Twelve spin-polarized electrons on Haldane's sphere at 2l = 31 with V₁ and V₃ repulsion

N = 12 spin-polarized electrons share the 32 orbitals of one Landau level on a sphere, a finite shell with l = 31/2. That is one flux quantum below the value 2l = (5/2) N + 2 of the conjugate Read–Rezayi ν = 2/5 state. With n_m the number of pairs of angular momentum 2l − m (m odd), and Haldane's pseudopotentials V_m as coefficients,
H = n₁ + 0.75 n₃.
Bound the ground-state energy E.

Bounds are rounded outwards (lower ones down, upper ones up), and the certificate's constant down. Gaps come from the printed numbers.

The 16 numbers n_m ≥ 0 sum to 66. Spread evenly over the pair states they give 13.81, the mean energy of all 2.2×10⁸ states. The occupations 10000000111111100000000000111100 of the L_z orbitals give E ≤ 9.21. An unrestricted determinant (0.2 s) gives E ≤ 8.85. Gaps to the best upper bound are given as shares of the 4.96 gained below that mean.

Minimizing ⟨H⟩ over mean n_m, under conditions that every state obeys, bounds E from below. The rank-k density multipole has the square G_k = 12 + 2 Σ R_k(m) n_m ≥ 0, where the 6j symbol in R_k(m) = 32(−1)^m{31/2 31/2 31−m; 31/2 31/2 k} makes it a polynomial in x = (31 − m)(32 − m)/511.5 − 1: R₁ = x, R₂ = (1023 x² + 2 x − 341)/680.
The G_k with k ≤ 2 leave the bound at the trivial 0.
With G₁, …, G₃ alone, the minimum 0.84 has n₁ ≈ 0.846, n₅ ≈ 34.63, n₁₇ ≈ 15.43 and n₁₉ ≈ 15.10, where R₃ ≈ 0.155, −0.435, 0.376, 0.207 and G₁ = G₂ = G₃ = 0. Dually, with rounded multipliers, every V_m ≥ 0.1587 + 0.5561 R₁ + 0.6330 R₂ + 0.4168 R₃, and Σ R_k n_m ≥ −6, so E ≥ 66·0.1587 − 6·1.6059 ≥ 0.83.
With G₁, …, G₄ alone, the minimum 2.17 has n₁ ≈ 2.18, n₅ ≈ 30.78, n₁₅ ≈ 18.45, n₁₇ ≈ 9.73 and n₃₁ ≈ 4.87, where R₄ ≈ −0.155, −0.076, −0.233, −0.400, 1.000 and G₁ = G₂ = G₃ = G₄ = 0. Dually, again with rounded multipliers, every V_m ≥ 0.1939 + 0.5334 R₁ + 0.6367 R₂ + 0.4491 R₃ + 0.1518 R₄, so E ≥ 66·0.1939 − 6·1.7710 ≥ 2.17.
With G₁, …, G₈ alone, the minimum 2.37 has n₁ ≈ 2.37, n₅ ≈ 29.88, n₁₃ ≈ 10.78, n₁₅ ≈ 6.75, n₁₉ ≈ 12.23, n₂₁ ≈ 0.689 and n₃₁ ≈ 3.29, where R₈ ≈ −0.374, −0.278, −0.265, −0.189, 0.324, 0.084, 1.000 and G₁ = G₂ = G₃ = G₄ = G₇ = G₈ = 0.
With G₁, …, G₁₀ alone, the minimum 2.53 has n₁ ≈ 2.53, n₅ ≈ 28.93, n₉ ≈ 0.174, n₁₁ ≈ 8.01, n₁₅ ≈ 0.559, n₁₇ ≈ 20.16, n₂₅ ≈ 4.21, n₂₇ ≈ 0.444 and n₃₁ ≈ 0.973, where R₁₀ ≈ −0.184, 0.031, −0.251, −0.003, −0.046, −0.281, −0.364, −0.281, 1.000 and G₁ = G₂ = G₃ = G₄ = G₇ = G₈ = G₉ = G₁₀ = 0.
Each row gives the bound, and the multipole that its minimum violates most, both from unrounded n_m.
conditions | E ≥ | gap | worst multipole | time
G_k, k ≤ 2 | 0.00 | 178% | G₃ = −47 | <1 ms
G_k, k ≤ 3 | 0.84 | 161% | G₄ = −19 | 1 ms
G_k, k ≤ 4 | 2.17 | 135% | G₁₇ = −16 | 2 ms
G_k, k ≤ 5 | 2.17 | 135% | G₁₇ = −16 | 1 ms
G_k, k ≤ 6 | 2.17 | 135% | G₁₇ = −16 | 2 ms
G_k, k ≤ 8 | 2.37 | 131% | G₁₅ = −20 | 5 ms
G_k, k ≤ 10 | 2.53 | 127% | G₁₆ = −9.6 | 6 ms
G_k, k ≤ 12 | 2.53 | 127% | G₁₆ = −9.6 | 10 ms
G_k, k ≤ 16 | 2.75 | 123% | G₁₇ = −4.1 | 9 ms
G_k, k ≤ 20 | 2.96 | 119% | all ≥ 0 | 30 ms

A rounded certificate for the full linear program subtracts
0.2839 G₁ + 0.2896 G₂ + 0.1873 G₃ + 0.0555 G₄ + 0.0173 G₇ + 0.0208 G₈ + 0.0524 G₁₅ + 0.055 G₁₆ + 0.0631 G₁₇ + 0.0044 G₁₈
from H, leaving the constant −12.3516 and pair energies ≥ 0.2320. So E ≥ 66·0.2320 − 12.3516 ≥ 2.96. The best trial state's excess of 5.89 over that sits, by unrounded values, in n₃ (31%), G₃ (13%), G₄ (12%), G₂ (11%), G₁₇ (7%) and G₁₅ (7%), with the other 19% in smaller terms.

For cubic O, O†O + OO† has no three-body part, so it constrains the n_m too. Its positivity for O = a†a†a† (T1: 42 blocks up to 5×5, 70 ms) gives 3.36 (gap 111%). Adding O = a†a†a (T2: 46 blocks up to 16×16, 0.3 s) gives 5.89 (gap 60%). In all, 5.89 ≤ E ≤ 8.85, with the lower bound from the run with T2, whose own certificate isn't printed.

The mean n_m for m ≤ 19 at each optimum, and the structure factor from all the unrounded n_m (uncertified):
m | x | spread evenly | linear program | + T1, T2 | best trial
1 | 0.82 | 8.12 | 2.97 | 4.36 | 5.07
3 | 0.59 | 7.58 | 0 | 2.05 | 5.04
5 | 0.37 | 7.05 | 24.88 | 16.24 | 9.07
7 | 0.17 | 6.52 | 4.53 | 7.24 | 8.83
9 | −0.01 | 5.99 | 4.25 | 6.53 | 7.35
11 | −0.18 | 5.46 | 0.97 | 3.71 | 5.53
13 | −0.33 | 4.92 | 0 | 1.91 | 3.90
15 | −0.47 | 4.39 | 9.59 | 3.90 | 3.52
17 | −0.59 | 3.86 | 4.73 | 5.47 | 3.83
19 | −0.70 | 3.33 | 6.42 | 4.90 | 3.85
G_k/12 for k = 1, …, 12, linear program: 0, 0, 0, 0, 2.63, 1.99, 0, 0, 0.19, 1.01, 1.54, 2.29.
+ T1, T2: 0.02, 0.10, 0.22, 0.50, 2.23, 0.84, 0.46, 0.36, 0.47, 0.81, 1.34, 1.47.
Best trial: 0.07, 0.19, 0.34, 1.02, 1.31, 0.60, 0.66, 0.71, 0.74, 0.79, 0.89, 0.85.

Adding ⟨H⟩ ≤ 8.85 and extremizing each quantity proves that every ground state has 0.77 ≤ ⟨n₁⟩ ≤ 8.17, 0.03 ≤ ⟨n₃⟩ ≤ 10.78, 0.79 ≤ ⟨G₅⟩ ≤ 29.92 and G₁ ≤ 9.52. As L(L + 1) = 255.75 G₁, its angular momentum is L ≤ 48, out of a possible 120.